A moment bootstrap for the t–J model on the Tasaki square lattice at n = 8/9

Spin-½ electrons move on an infinite two-dimensional lattice with sites A, B and C in each cell, and the operators c are projected so that no site is doubly occupied. Each cell's bonds, with the far end's cell offset in brackets, are of two types:
  α (base): A–A(1,0), A–A(0,1), with t = 1, J = 0.4
  β (teeth): A–B, A–C, B–A(1,0), C–A(0,1), with t = 1.5, J = 0.9
Coordination numbers are 8 for A, and 2 for B and C.

  H = Σ_bonds [−t T_ij + J(S_i·S_j − (1/4) n_i n_j)],

with T_ij = Σ_σ (c†_iσ c_jσ + h.c.), n_i = n_i↑ + n_i↓ and S_i the spin at i. There are n = 8/9 electrons per site, or 8/3 per cell, and e is the ground-state energy per site. Which families of operators raise the lower bound on e most?

Bounds on e are rounded outwards (lower ones down, upper ones up). Gaps and percentages come from the rounded bounds.

For any operators O_a, the matrix ⟨O_a† O_b⟩ is positive semidefinite. The expectation values (moments) of a ground state averaged over the symmetries of H obey this. So the least energy of all symmetric moments that do, and that have the given density, is a lower bound, which a sum of squares certifies. Sites are named by position, so B10 is site B of cell (1,0). The equations of motion
  [c↑(A11), H] = −[c↑(A01) + c↑(A10) + c↑(A12) + c↑(A21)] − 1.5 [c↑(B01) + c↑(C10) + c↑(B11) + c↑(C11)] − 0.1 [n(A01) + n(A10) + n(A12) + n(A21)] c↑(A11) + 0.2([S(A01) + S(A10) + S(A12) + S(A21)]·σ c(A11))↑ + 0.5 n(A11) [c↑(A01) + c↑(A10) + c↑(A12) + c↑(A21)] − (S(A11)·σ [c(A01) + c(A10) + c(A12) + c(A21)])↑ − 0.225 [n(B01) + n(C10) + n(B11) + n(C11)] c↑(A11) + 0.45([S(B01) + S(C10) + S(B11) + S(C11)]·σ c(A11))↑ + 0.75 n(A11) [c↑(B01) + c↑(C10) + c↑(B11) + c↑(C11)] − 1.5(S(A11)·σ [c(B01) + c(C10) + c(B11) + c(C11)])↑,
  [c↑(B00), H] = −1.5 [c↑(A00) + c↑(A10)] − 0.225 [n(A00) + n(A10)] c↑(B00) + 0.45([S(A00) + S(A10)]·σ c(B00))↑ + 0.75 n(B00) [c↑(A00) + c↑(A10)] − 1.5(S(B00)·σ [c(A00) + c(A10)])↑
suggest which O to try, with σ the Pauli matrices.

Positive density matrices on single bonds, kept throughout, give e ≥ −1.7726. At that optimum the amplitudes g = ⟨c†_i↑ c_j↑⟩ around site A have Σg² = 4 × 0.089² + 4 × 0.059² ≈ 0.046, within Pauli's limit ⟨n↑⟩(1 − ⟨n↑⟩) = 0.411 × 0.589 ≈ 0.242. Operators are taken from windows: those of radius 0 to 3, counted in bonds, around the sites A00 B00 C00 A01 A10 hold 5, 20, 49 and 90 sites. Taking as O every c_i and c†_i in the largest window gives −1.7668. That optimum has Σg² = 4 × 0.082² + 4 × 0.059² ≈ 0.041. The site is empty, spin up or spin down with probabilities 0.169, 0.4155 and 0.4155, and Cauchy–Schwarz limits Σg² to 0.169 × 0.4155 ≈ 0.070. With windows of radius 0, 1, 2 and 3 this bound is −1.7726, −1.7726, −1.7676 and −1.7668.

Upper bounds come from trial states. Uncorrelated sites, filled at random, have energy −352/1215. A Fermi sea with one fixed spin direction on each site in a tripled cell (a net spin of 0.22 per site, densities that differ by up to 0.47 on equivalent sites) gives e ≤ −0.7533. Separate strips holding 8/9 of the bonds, in matrix-product states of bond dimension 120, give e ≤ −0.9952. A gap is the distance from a lower bound to −0.9952, relative to the energy −352/1215 + 0.9952 ≈ 0.7055 gained over the uncorrelated sites.

Each round now tries every remaining family and keeps the best. One-site operators fill the window of radius 1, and the others that of radius 0, which has 6 bonds. Here a pair i, j is a bond; a triple i, j, k is any three connected sites; l is two bonds from i; ñ_i = n_i − 2/3. Adjoints and all spin components are included. The 5-site ρ is the density matrix of the sites A00 B00 C00 A01 A10. A ground state also has ⟨[H, O]⟩ = 0, which is tried for number-conserving O of low degree whose equation needs no new moments. Trials above a size limit were skipped. Each entry is the rise of the rounded lower bound, in percent of the distance 0.7716 from −1.7668 to the upper bound, and 0 stands for anything under 0.05.
family | new moments at first | round 1 | round 2 | round 3 | round 4 | round 5
{n_i, S_i, c†_i c_j} | 116 | 47.1 | 0.2 | 0 | 0 | 0
c_i c_j | 16 | 0 | 0.3 | 0 | 0 | 0
ñ_i c_j | 213 | 0.9 | 1.0 | 0.8 | kept | kept
S_i c_j | 230 | 63.7 | kept | kept | kept | kept
S_i S_j | 17 | 29.8 | 0 | 0 | 0 | 0
c†_i c_j c_k | 1275 | 0.4 | not tried | not tried | not tried | not tried
c_i c_j c_k | 86 | 0 | 0 | 0 | 0 | 0
c_i c_l | 14 | 0 | 0 | 0 | 0 | 0
S_i c_l | 323 | 0.1 | 0.3 | 0.1 | 0.1 | 0.1
5-site ρ | 314 | 54.9 | 1.2 | kept | kept | kept
⟨[H, O]⟩ = 0 | 0 | no equations | no equations | no equations | 1.0 | kept
Once ñ_i c_j is in, the gain from ⟨[H, O]⟩ = 0 grows from 0% to 1.0%. Most of what 5-site ρ offered in round 1 is also supplied by S_i c_j. Most of what {n_i, S_i, c†_i c_j} offered in round 1 is also supplied by S_i c_j.

In the ladder each row adds to those above it. The last columns are some uncertified means at one optimum. Sums and limits use their unrounded values.
added | moments | largest matrix | seconds for this solve alone | lower bound | gap | T_ij on α | S_i·S_j on α | n_i n_j on α | T_ij on β | S_i·S_j on β | Σg² | its Cauchy–Schwarz limit
bonds only | 8 | 2 | <0.1 | −1.7726 | 110% | 0.357 | −0.482 | 0.643 | 0.235 | −0.558 | 0.046 | 0.073
c_i | 109 | 90 | 0.3 | −1.7668 | 109% | 0.329 | −0.500 | 0.667 | 0.236 | −0.562 | 0.041 | 0.070
S_i c_j | 339 | 102 | 0.6 | −1.2756 | 40% | 0.257 | 0.029 | 0.686 | 0.224 | −0.330 | 0.029 | 0.075
5-site ρ | 605 | 102 | 1 | −1.2667 | 38% | 0.253 | 0.023 | 0.647 | 0.221 | −0.329 | 0.028 | 0.074
ñ_i c_j | 787 | 114 | 1 | −1.2607 | 38% | 0.252 | 0.013 | 0.644 | 0.221 | −0.323 | 0.028 | 0.074
⟨[H, O]⟩ = 0 | 787 | 114 | 2 | −1.2526 | 36% | 0.276 | 0.021 | 0.592 | 0.215 | −0.322 | 0.031 | 0.083
S_i c_l | 1074 | 122 | 2 | −1.2516 | 36% | 0.273 | 0.019 | 0.595 | 0.215 | −0.321 | 0.030 | 0.082
all the others at once | 2323 | 158 | 12 | −1.2141 | 31% | 0.293 | −0.011 | 0.592 | 0.220 | −0.264 | 0.034 | 0.083
A spin with eight neighbours has Σ_j S_i·S_j ≥ −2.5. In the row 'c_i', site A holds a spin with probability 0.831, which allows −2.078, yet the sum is −4.246. The later rows respect this to 0.01 at that site.

From the bound −1.2516 after round 5, leaving out c_i costs 0.1177; S_i c_j costs 0.0797; ñ_i c_j costs 0.0144; ⟨[H, O]⟩ = 0 costs 0.0082; 5-site ρ costs 0.0057; S_i c_l costs 0.0010.

The gap 0.2189 of the best bound splits among the terms of H by the difference of their uncertified means:
term | coefficient per site | mean in the bound | in the best trial state | part of the gap
T_ij on α bonds | −2/3 | 0.293 | 0.152 | 0.094
S_i·S_j on α bonds | 4/15 | −0.011 | −0.003 | 0.002
n_i n_j on α bonds | −1/15 | 0.592 | 0.662 | −0.005
T_ij on β bonds | −2 | 0.220 | 0.186 | 0.068
S_i·S_j on β bonds | 1.2 | −0.264 | −0.210 | 0.065
n_i n_j on β bonds | −0.3 | 0.730 | 0.748 | −0.005

Result: −1.2141 ≤ e ≤ −0.9952, a gap of 31%. The best mean-field energy found, −0.7533, is too high by 0.2419 to 0.4608.